A strict-correlation bound on the ground state of two electrons hopping on 9 sites of a triangular lattice

A finite lattice model has two spin-polarized electrons, at most one per site. Along two unit vectors at 60°, the sites are A (5,0), B (2,1), C (4,1), D (2,2), E (3,2), F (0,3), G (1,3), H (2,3), J (1,4):

         A
    B   C
     D E
  F G H
     J

The Coulomb pair energy 100/r is rounded to w = 100, 58, 50, 38, 33, 29, 28, 25, 23 at squared distances r² = 1, 3, 4, 7, 9, 12, 13, 16, 19. An attraction −w to A (−140 on the site itself) gives the rounded site energies v = A −140, B −38, C −100, D −38, E −50, F −23, G −28, H −33, J −25. With n_i counting the particles on site i, the Hamiltonian is Ĥ = T + Σ v_i n_i + W, where W is the total repulsion and T hops with amplitude −t = −50 along the bonds AC, BD, CE, DE, DG, DH, EH, FG, GH, GJ, HJ. E₀ is its lowest eigenvalue.

Bounds are rounded outwards (lower ones down, upper ones up). Gaps come from the printed numbers.

The pair energies are
   B   C   D   E  F   G   H   J
A 38 100  38  50 23  28  33  25
B     50 100  58 50  58  50  38
C         58 100 29  38  50  33
D            100 58 100 100  58
E                38  58 100  50
F                   100  50  58
G                       100 100
H                           100

Upper bounds. Without hopping, a best configuration (list of occupied sites) is AB, with repulsion 38 and site energy −178, so E₀ ≤ −140. A trial vector from diagonalizing 36 states gives E₀ ≤ −327.87, with ⟨n⟩ = A 0.69, B 0.02, C 0.29, D 0.22, E 0.12, F 0.03, G 0.24, H 0.27, J 0.11 (rounding makes them total 1.99). Gaps are relative to the 187.87 that hopping gains.

Lower bounds. For any potential u, Ĥ = (T + Σ (v_i + u_i) n_i) + (W − Σ u_i n_i). The first part describes free fermions, and is at least the sum of its lowest filled levels, which are rounded down here. The second is classical, and is at least its minimum over the 36 configurations.
1. Take u = 0. The filled levels sum to −197.19 − 172.49 = −369.68. The classical minimum is 23, at AF. So E₀ ≥ −346.68 (gap 10%).
2. Take u = −v, which leaves bare hopping. The filled levels sum to −156.41 − 71.50 = −227.91. The classical minimum is 38 − 178 = −140, at AB (tied with AC, AD, AE, AF, AG, AH and AJ). So E₀ ≥ −367.91 (gap 21%).
3. Take the mean field of the trial occupations, Σ_{j≠i} w_ij ⟨n_j⟩, rounded and shifted: u = (0, 40, 59, 53, 71, 23, 38, 46, 36). The filled levels sum to −164.63 − 141.48 = −306.11. The classical minimum is 33 − 95 = −62, at CJ. So E₀ ≥ −368.11 (gap 21%).
4. Maximize over u, which is Kohn–Sham theory with the strictly correlated functional, and round: u = (12, 19, 22, 19, 31, 0, 9, 14, 4). The filled levels sum to −180.10 − 158.48 = −338.58. The classical minimum is 38 − 31 = 7, at AB (tied with AD, AE, AG, AH, CF, CG, CJ and EF). So E₀ ≥ −331.58 (gap 2.0%).

Before u is rounded, mixtures of the free ground states and of the classical minima share one density, A 0.65, B 0.02, C 0.32, D 0.23, E 0.14, F 0.03, G 0.23, H 0.27, J 0.11 (uncertified). The determinant of the filled levels is itself a trial state, with energy at most −327.1. The gap of 3.71 has two sources: the trial vector lies 0.55 above step 4's sum of levels and 3.16 above its classical minimum. Eight of the vector's likeliest configurations are
configuration | repulsion W | Σu | W − Σu above its minimum | probability
AH | 33 | 26 | 0 | 0.186
AG | 28 | 21 | 0 | 0.160
AD | 38 | 31 | 0 | 0.156
AE | 50 | 43 | 0 | 0.077
CH | 50 | 36 | 7 | 0.077
CG | 38 | 31 | 0 | 0.074
AJ | 25 | 16 | 2 | 0.073
CD | 58 | 41 | 10 | 0.062

Changing the hopping, with u optimized anew and each gap relative to that hopping's gain:
t | E₀ ≥, with u = 0 | E₀ ≥, best u | E₀ ≤ | gap
2 | −217.1 | −146.3326 | −146.3159 | 0.26%
5 | −217.6 | −156.151 | −156.045 | 0.66%
20 | −230.4 | −210.32 | −208.84 | 2.1%
50 | −346.7 | −331.58 | −327.87 | 2.0%
200 | −1012.9 | −993.33 | −986.21 | 0.84%